The 6gπ level of AlH¹³⁺ at R = 1.5 bohr

An electron in ℝ³ has H = −½Δ − 13/r_A − 1/r_B in atomic units, with A and B fixed 1.5 apart. In ξ = (r_A+r_B)/1.5 and η = (r_B−r_A)/1.5, 6gπ has axial angular momentum m = 1, one node in ξ and 3 nodes in η. We enclose the 6gπ eigenvalue E.

Bounds are rounded outwards (lower ones down, upper ones up). Gaps and percentages come from the printed numbers, unless stated otherwise.

At R = 0 the level is the 6g state of charge 14, at −49/18. 3pπ, 4dπ, 5fπ and 6gπ never cross, so at large R they end at −169/18 (n = 3 on A), −169/32 (n = 4 on A), −169/50 (n = 5 on A) and −169/72 (n = 6 on A), 6gπ with parabolic numbers n₁ = 1, n₂ = 3.

With E = −(8/9)p², 2r_Ar_B(H−E) splits into
X = −∂(ξ²−1)∂ + 1/(ξ²−1) + p²(ξ²−1) − 21ξ on ξ > 1 and Y = −∂(1−η²)∂ + 1/(1−η²) + p²(1−η²) − 18η on |η| < 1.
Let α be X's second eigenvalue, and β Y's fourth. Both grow with p, and they cancel at the p of 6gπ. So any p and λ with α ≥ λ ≥ −β prove E ≥ −(8/9)p², and the reverse inequalities prove the reverse.

For a lower bound take p = 1.78 and λ = −23.1, and put ν = 21/2p = 525/89 and x = 3.56(ξ−1). Expand in Laguerre functions, f = √x e^(−x/2) Σ cₖLₖ⁽¹⁾(x), whose squared norms go as the binomials C(k+1,1). X is the diagonal 7.12(k+1) − ν(ν−1) − 21, plus D†D with D = x d/dx + x/2 − 436/89, minus 1.78/(x+7.12). D†D is a sum of squares that link neighbouring k. The last term is −1/4 plus more squares, since f²x/(x+7.12) is the minimum of (f−d)² + xd²/7.12 over a second series d with coefficients dₖ. Dropping the squares that reach k ≥ 4 can only lower X + 23.1. It leaves a diagonal tail ≥ 8.55 and this form, exact in the proof and rounded here:
−19.93c₀² − 25.62c₁² − 17.06c₂² + 5.729c₃² + (4.399c₀ + 2c₁)² + 2(3.399c₁ + 3c₂)² + 3(2.399c₂ + 4c₃)² + 0.25(c₀ − d₀)² + 0.5(c₁ − d₁)² + 0.75(c₂ − d₂)² + (c₃ − d₃)² + 0.07022(d₀ − d₁)² + 0.2107(d₁ − d₂)² + 0.4213(d₂ − d₃)².
Gaussian elimination, here and below on the exact form, gives the pivots 0.320 (d₀), −0.523 (c₀), 0.771 (d₁), 147 (c₁), 1.32 (d₂), 15.8 (c₂), 1.28 (d₃), 1.88 (c₃). Each negative one counts an eigenvalue under λ, and with one negative pivot, α ≥ −23.1.

On series Σ (2l+1)uₗPₗ⁽¹⁾(η) of associated Legendre functions, Y − 23.1 has the form Σ C(l+1,2)[(2l+1)(l²+l−41.1)uₗ² + 18(l+2)(uₗ−uₗ₊₁)² + 3.1684(l+2)(l+3)(uₗ−uₗ₊₂)²/(2l+3)]. Dropping the squares that reach l ≥ 8 leaves a tail ≥ 30.9 and this symmetric 7×7 band matrix:
l | diagonal | to l+1 | to l+2 | pivot
1 | −55.70 | −54 | −7.604 | −55.7
2 | −229.3 | −216 | −27.16 | −177
3 | −395.2 | −540 | −63.37 | −148
4 | −130.9 | −1080 | −121.0 | 1614
5 | 1407 | −1890 | −204.7 | 972
6 | 5281 | −3024 | – | 1342
7 | 9487 | – | – | 648
With 3 negative pivots, β ≥ 23.1 and E ≥ −(8/9)(1.78)² ≥ −2.817.

For an upper bound keep every square, but set the coefficients with k ≥ 4 or l ≥ 8 to zero, which can only raise α and β. At p = 1.755, λ = −23.4 and ν = 700/117, X + 23.4 gives
−20.64c₀² − 27.24c₁² − 19.81c₂² + 1.671c₃² + (4.483c₀ + 2c₁)² + 2(3.483c₁ + 3c₂)² + 3(2.483c₂ + 4c₃)² + 4(1.483c₃)² + 0.25(c₀ − d₀)² + 0.5(c₁ − d₁)² + 0.75(c₂ − d₂)² + (c₃ − d₃)² + 0.07123(d₀ − d₁)² + 0.2137(d₁ − d₂)² + 0.4274(d₂ − d₃)² + 0.7123d₃²,
with pivots 0.321 (d₀), −0.490 (c₀), 0.775 (d₁), 162 (c₁), 1.33 (d₂), 14.4 (c₂), 2.00 (d₃), −2.39 (c₃), so α < −23.4. Y − 23.4 gives Σ C(l+1,2)[(2l+1)(l²+l−41.4)uₗ² + 18(l+2)(uₗ−uₗ₊₁)² + 3.080025(l+2)(l+3)(uₗ−uₗ₊₂)²/(2l+3)]:
l | diagonal | to l+1 | to l+2 | pivot
1 | −56.81 | −54 | −7.392 | −56.8
2 | −234.6 | −216 | −26.40 | −183
3 | −409.8 | −540 | −61.60 | −171
4 | −162.0 | −1080 | −117.6 | 1366
5 | 1350 | −1890 | −199.0 | 784
6 | 5506 | −3024 | – | 563
7 | 14348 | – | – | −7761
With 4 negative pivots, β < 23.4 and E < −2.737.

Keeping N Laguerre and L Legendre terms, and tuning p, gives these bounds on E. The spreads are the distances between the two bounds on α, and on β, at the true p.
N | L | α spread | β spread | lower | upper | gap/(−E) | time
0 | 0 | – | – | −9.59 | none | – | 6 ms
3 | 5 | 2 | 4 | −3.12 | −2.33 | 28% | 8 ms
4 | 7 | 0.2 | 0.2 | −2.807 | −2.753 | 1.9% | 8 ms
5 | 9 | 0.001 | 0.0007 | −2.77474 | −2.77453 | 0.0076% | 7 ms
6 | 11 | 6×10⁻⁶ | 4×10⁻⁷ | −2.77462460 | −2.77462394 | 2.4×10⁻⁵% | 8 ms
8 | 11 | 6×10⁻⁹ | 4×10⁻⁷ | −2.774624372 | −2.774624327 | 1.6×10⁻⁶% | 8 ms
The first row, with no squares, solves 8p + 10.5/p − 110.25/p² = 19.25. With long cuts but one whole group of squares omitted, the bound is −6.70 without 18(1−η) (141% too low), −3.97 without D†D (43% too low), −2.99 without p²(1−η²) (7.8% too low) and −2.785 without the differences of the dₖ (0.37% too low).

Uncertified, the eigenfunctions of X and Y for 6gπ have ⟨ξ⟩ = 2.598, ⟨ξ²⟩ = 8.646, ⟨η⟩ = −0.166 and ⟨η²⟩ = 0.456. So ⟨1/r_A⟩ = (4/3)(2.598 − 0.166)/(8.646 − 0.456) = 0.396, ⟨1/r_B⟩ = (4/3)(2.598 + 0.166)/(8.646 − 0.456) = 0.450. Their unrounded values give ⟨−½Δ⟩ = 2.82 and, by the virial theorem, dE/dR = −0.032.

Changing the number of η nodes from 3, cuts that reach a gap of 0.01% before rounding give:
level | ξ, η nodes | p | N | L | E
3pπ | 1, 0 | 3.3 | 3 | 8 | [−9.9080, −9.9072]
4dπ | 1, 1 | 2.6 | 4 | 8 | [−5.8194, −5.8189]
5fπ | 1, 2 | 2.1 | 5 | 9 | [−3.9133, −3.9131]
6gπ | 1, 3 | 1.8 | 5 | 9 | [−2.7748, −2.7745]
7hπ | 1, 4 | 1.5 | 6 | 10 | [−2.0247, −2.0245]